Six strictly correlated electrons in a three-dimensional harmonic dot

In continuous three-dimensional space, six electrons have the angle-averaged density ρ of oscillator orbitals of unit length. By radial nodes and angular momentum, the occupations are 1 in (0, 0), 3 in (0, 1), 1 in (1, 0) and 1 in (0, 2). Pairs at distance d repel with w = exp(−d/5)/d. V is the least mean repulsion of any plan, a joint distribution of the 6 positions with density ρ.

Bounds on V are rounded outwards (lower ones down, upper ones up), and percentages come from the printed numbers unless stated otherwise.

A first bound uses only ∫r²ρ = 1·1.5 + 3·2.5 + 1·3.5 + 1·3.5 = 16. As Σ_{i<j} d² = 6Σ|r_i|² − |Σr_i|², the mean d² of the 15 pairs is at most (2/5)·16 = 6.4, and since w is falling and convex in d², V is at least 15 times w at that d²: V ≥ 3.57.

Upper bounds. The mean number N(r) within r is 1, 2, … at r = 0.923, 1.25, 1.51, 1.78, 2.10. Cut ρ into 2400 thin shells of equal weight, deal them into 400 equally likely configurations, optimize each one's angles and rotate it at random. Placing electrons at N(r) = t, 1 + t, 2 + t, … for 0 < t < 1 gives V ≤ 4.2836, the zigzag t, 2 − t, 2 + t, 4 − t, 4 + t, … gives 4.2459, and annealing the deal gives 4.2415 (7 s).

Lower bounds. Suppose w ≥ g = u(r) + u(r′) + Σ_{l≤L} K_l(r, r′) P_l(cos θ) at all radii and mutual angles θ, where each kernel K_l is positive semidefinite. Summed over all pairs and self-pairs, its term is a sum of squared multipole moments, which average at least those of ρ (zero for l > 0). So V ≥ 5∫ρu + ½∬ρρK₀ − ½Σ∫ρK_l(r, r). A semidefinite program finds g in 18 radial splines, and interval arithmetic checks it everywhere, lowering it slightly where needed. Gaps to the best plan are relative to its repulsion:
L | unknowns | V ≥ | gap | time | g at r = r′ = 1.5
0 | 171 | 2.9965 | 29% | 3 s | 0.183
1 | 342 | 4.1404 | 2.4% | 4 s | 0.303 + 0.162 cos θ
2 | 513 | 4.2328 | 0.21% | 5 s | 0.337 + 0.212 cos θ + 0.058 P₂
3 | 684 | 4.2329 | 0.20% | 6 s | 0.337 + 0.212 cos θ + 0.058 P₂
4 | 855 | 4.2330 | 0.20% | 11 s | 0.337 + 0.212 cos θ + 0.058 P₂
Terms of g under 0.0005 in size are left out.

So 4.2330 ≤ V ≤ 4.2415. What follows is uncertified. In the best plan, multipole fluctuations account for 26% of the unrounded gap (l = 1), 21% (l = 2) and 3% (l = 3). The rest is any other l, w − g on the plan's pairs, and discretization.

The bound's derivative approximates the Kantorovich potential v = δV/δρ; a trap −v would balance the repulsion. The last three columns are averages over the best plan, for an electron at r and for the count within r:
r | N(r) | ρ | v − v(2.6) | outward force | distance to nearest neighbour | count's variance
0.5 | 0.20 | 0.36 | 1.42 | 0.56 | 1.7 | 0.16
0.75 | 0.60 | 0.29 | 1.26 | 0.71 | 1.7 | 0.24
0.97 | 1.13 | 0.23 | 1.10 | 0.76 | 1.8 | 0.11
1.1 | 1.51 | 0.21 | 0.998 | 0.78 | 1.7 | 0.25
1.3 | 2.19 | 0.17 | 0.838 | 0.81 | 1.7 | 0.22
1.4 | 2.56 | 0.15 | 0.758 | 0.80 | 1.7 | 0.30
1.6 | 3.33 | 0.12 | 0.604 | 0.75 | 1.8 | 0.66
1.7 | 3.71 | 0.10 | 0.531 | 0.72 | 1.9 | 0.61
1.9 | 4.41 | 0.071 | 0.393 | 0.66 | 1.9 | 0.49
2.1 | 4.99 | 0.045 | 0.266 | 0.60 | 2.0 | 0.49
2.3 | 5.41 | 0.026 | 0.151 | 0.54 | 2.2 | 0.25
2.6 | 5.78 | 0.0094 | 0 | 0.47 | 2.4 | 0.17

How closely the rounded series for g follow w at r = r′ = 1.5:
θ | w | L = 1 | L = 2 | L = 4
15° | 2.361 | 0.459 | 0.594 | 0.594
30° | 1.103 | 0.443 | 0.557 | 0.557
45° | 0.692 | 0.418 | 0.501 | 0.501
60° | 0.494 | 0.384 | 0.436 | 0.436
75° | 0.380 | 0.345 | 0.369 | 0.369
90° | 0.308 | 0.303 | 0.308 | 0.308
105° | 0.261 | 0.261 | 0.259 | 0.259
120° | 0.229 | 0.222 | 0.224 | 0.224
150° | 0.193 | 0.163 | 0.190 | 0.190
180° | 0.183 | 0.141 | 0.183 | 0.183

Each program's dual is a relaxed pair distribution. In any plan 6 + 2⟨Σ_{i<j} P_l(cos θ)⟩ is a mean square, but these distributions need to keep it nonnegative only for l ≤ L:
l | L = 1 | L = 2 | L = 4 | plan
1 | 0.2 | 0.2 | 0.2 | 0.2
2 | −6 | 0.3 | 0.3 | 0.1
3 | 13 | 1.3 | 1.6 | 1.7
4 | 12 | 19 | 18 | 16
5 | −0.7 | −0.6 | −0.1 | 2.4
6 | 4 | 7 | 6 | 5

Some of the plan's configurations, as radii and angles from the outermost, with their repulsion before rounding:
1.9 at 0°, 1.9 at 90°, 1.8 at 89°, 1.8 at 167°, 1.2 at 96°, 0.39 at 79°: repulsion 4.29
2.1 at 0°, 2.1 at 94°, 1.6 at 88°, 1.5 at 171°, 1.2 at 90°, 0.58 at 72°: repulsion 4.27
2.3 at 0°, 2.2 at 98°, 1.4 at 86°, 1.4 at 173°, 1.1 at 86°, 0.70 at 71°: repulsion 4.24
2.3 at 0°, 2.3 at 100°, 1.4 at 85°, 1.4 at 174°, 1.0 at 83°, 0.80 at 75°: repulsion 4.23
2.9 at 0°, 1.7 at 93°, 1.7 at 93°, 1.2 at 178°, 0.97 at 74°, 0.88 at 68°: repulsion 4.18